Is there a complete gap above band 6 of a square lattice with plane group p4gm?

An atom in the infinite continuum has H = −∇² + V with

V = −8 cos x cos y − 2.5 (cos 2x + cos 2y) + 1.5 (sin 3x sin 2y − sin 2x sin 3y).

Lengths are in units of a/2π and energies of (2πħ/a)²/2m, for a square of side a. Reciprocal vectors G = (h, j) have integer entries, and |G|² = h² + j². Bound Δ = min E₇(k) − max E₆(k), over the whole Brillouin zone of the primitive cell.

Bounds are rounded outwards (lower ones down, upper ones up), and squared distances are rounded up. Percentages and bounds on Δ come from the printed numbers, unless marked “before rounding” or “by slope”.

Term by term V ≥ −(8×1 + 2.5×2 + 1.5×2) = −16, and subdividing the cell proves V ≥ v = −13.1. Treated as separate oscillators (uncertified), the wells give Δ ≈ 6.0.

well at (in units of π) | per primitive cell | V | curvatures κ | quanta √(2κ) | lowest level
(0, 0) | 2 | −13.0 | 18.0, 18.0 | 6.00, 6.00 | −7.0
(0.18, 0.82) | 4 | 0.9 | 13.0, 19.1 | 5.10, 6.18 | 6.5

Symmetry and time reversal leave 1/8 of the zone, a triangle with corners Γ = (0, 0), X = (1/2, 0) and M = (1/2, 1/2), where |k|² ≤ 1/2. Plane waves up to a cutoff give upper bounds. On the rest H(k) ≥ d(G) = (|G| − |k|max)² − 13.1. If every d exceeds 1.7, subtracting Σ V|G⟩⟨G|V/(d − 1.7) over them (Schur) gives a lower matrix, whose levels below 1.7 are lower bounds at every k. Where a coarse search puts the edges, the two matrices give:

G² up to | waves | least d | E₆ at M | E₇ at Γ
2 | 9 | (√4 − 0.707)² − 13.1 ≈ −11.4 | ≤ 2.91, no lower bound | ≤ 3.76, no lower bound
5 | 21 | (√8 − 0.707)² − 13.1 ≈ −8.6 | ≤ 0.23, no lower bound | ≤ 3.26, no lower bound
13 | 45 | (√16 − 0.707)² − 13.1 ≈ −2.3 | ≤ −1.85, no lower bound | ≤ 1.85, no lower bound
29 | 97 | (√32 − 0.707)² − 13.1 ≈ 11.4 | [−2.329, −2.306] | [1.365, 1.422]
53 | 177 | (√58 − 0.707)² − 13.1 ≈ 34.6 | [−2.31894, −2.31878] | [1.40098, 1.40108]

With 177 waves, the symmetry points and corners show that Δ ≤ 1.41 + 2.32 = 3.73:

k | levels for V = 0 | lower bands, roughly | E₆ | E₇
Γ | 0, 1 (×4), 2 (×4) | −7.4, −7.4, −2.3, −2.3, −2.3 | [−2.33, −2.32] | [1.40, 1.41]
X | 1/4 (×2), 5/4 (×4), 9/4 (×2) | −7.4, −7.4, −2.3, −2.3, −2.3 | [−2.34, −2.33] | [1.59, 1.60]
M | 1/2 (×4), 5/2 (×8) | −7.4, −7.4, −2.3, −2.3, −2.3 | [−2.32, −2.31] | [1.52, 1.53]

In between, use that H(k) − |k|² is affine in k. Cut the domain into six cells and freeze the six lowest states of each centre. Their top Ritz value is at least E₆ and convex in k, so the corners prove E₆ ≤ −2.24:

corners | top Ritz value there
Γ, (1/4, 0), (1/4, 1/4) | −2.24, −2.29, −2.26
(1/4, 0), (3/8, 1/8), (1/4, 1/4) | −2.29, −2.31, −2.28
(1/4, 0), X, (3/8, 1/8) | −2.29, −2.29, −2.31
(1/4, 1/4), X, (1/2, 1/4) | −2.24, −2.26, −2.29
(1/4, 1/4), (1/2, 1/4), (3/8, 3/8) | −2.29, −2.28, −2.30
(3/8, 3/8), (1/2, 1/4), M | −2.30, −2.28, −2.28

For E₇, cut the domain afresh, and in each cell add to the lower matrix a large multiple of the projector on the centre's six lowest states. That has rank six, so the least eigenvalue μ is still at most E₇. For any point c, μ − |k − c|² is concave in k, so its least value at the corners bounds the whole cell. With rounded entries this gives E₇ ≥ 1.38:

corners | μ there | c | squared distance to c | least difference
Γ, (1/8, 0), (1/8, 1/8) | 1.39, 1.41, 1.41 | (0.02, 0.02) | 0.01, 0.02, 0.03 | 1.38
(1/8, 0), (1/4, 0), (1/8, 1/8) | 1.41, 1.44, 1.41 | (0.12, 0.06) | 0.01, 0.03, 0.01 | 1.40
(1/8, 1/8), (1/4, 0), (1/4, 1/4) | 1.41, 1.43, 1.46 | (0.15, 0.1) | 0.01, 0.02, 0.04 | 1.40
(1/4, 0), X, (1/4, 1/4) | 1.44, 1.55, 1.42 | (0.25, 0.17) | 0.03, 0.10, 0.01 | 1.41
(1/4, 1/4), X, (1/2, 1/4) | 1.42, 1.53, 1.52 | (0.26, 0.24) | 0.01, 0.12, 0.06 | 1.41
(1/4, 1/4), (1/2, 1/4), M | 1.45, 1.52, 1.47 | (0.36, 0.36) | 0.03, 0.04, 0.04 | 1.42

Conversely, E₆ ≥ −2.31894 at M and E₇ ≤ 1.40108 at Γ, so Δ ≤ 3.72002. The slack is the distance to that, as a share of its size. Now bisect the worst cell repeatedly, each half keeping its parent's bound if that is better. Here the corner values and distances aren't rounded. For comparison, the last column uses only that √(E + 13.1) has slope at most 1 in k, with at least as many cells.

cells | max E₆ ≤ | min E₇ ≥ | Δ ≥ | slack | time | Δ ≥, by slope
1 + 1 | −2.04 | 1.13 | 3.17 | 15% | 23 ms | −1.48
6 + 6 | −2.249 | 1.391 | 3.640 | 2.2% | 0.2 s | 1.19
24 + 24 | −2.305 | 1.400 | 3.705 | 0.40% | 0.8 s | 2.49
100 + 24 | −2.3176 | 1.4009 | 3.7185 | 0.041% | 1.5 s | 3.16
400 + 24 | −2.31878 | 1.40098 | 3.71976 | 0.0070% | 4.4 s | 3.47

So 3.71976 ≤ Δ ≤ 3.72002, and the gap is complete. Before rounding, the cutoff's uncertainty in the two levels behind the upper bound makes up nearly all of this interval. Discarding the cells whose bounds rule them out puts the minimum within 0.023 of Γ, up to symmetry. The oscillator estimate is about 1.6 times the gap.

The same proof at other depths gives:

V scaled by | max E₆ | min E₇ | Δ
0.25 | [1.80, 1.81] | [1.64, 1.65] | [−0.17, −0.15]
0.5 | [0.72, 0.74] | [1.85, 1.86] | [1.11, 1.14]
0.75 | [−0.68, −0.66] | [1.86, 1.87] | [2.52, 2.55]
1 | [−2.31894, −2.31878] | [1.40098, 1.40108] | [3.71976, 3.72002]

The gap opens between 0.25 and 0.5 times this depth.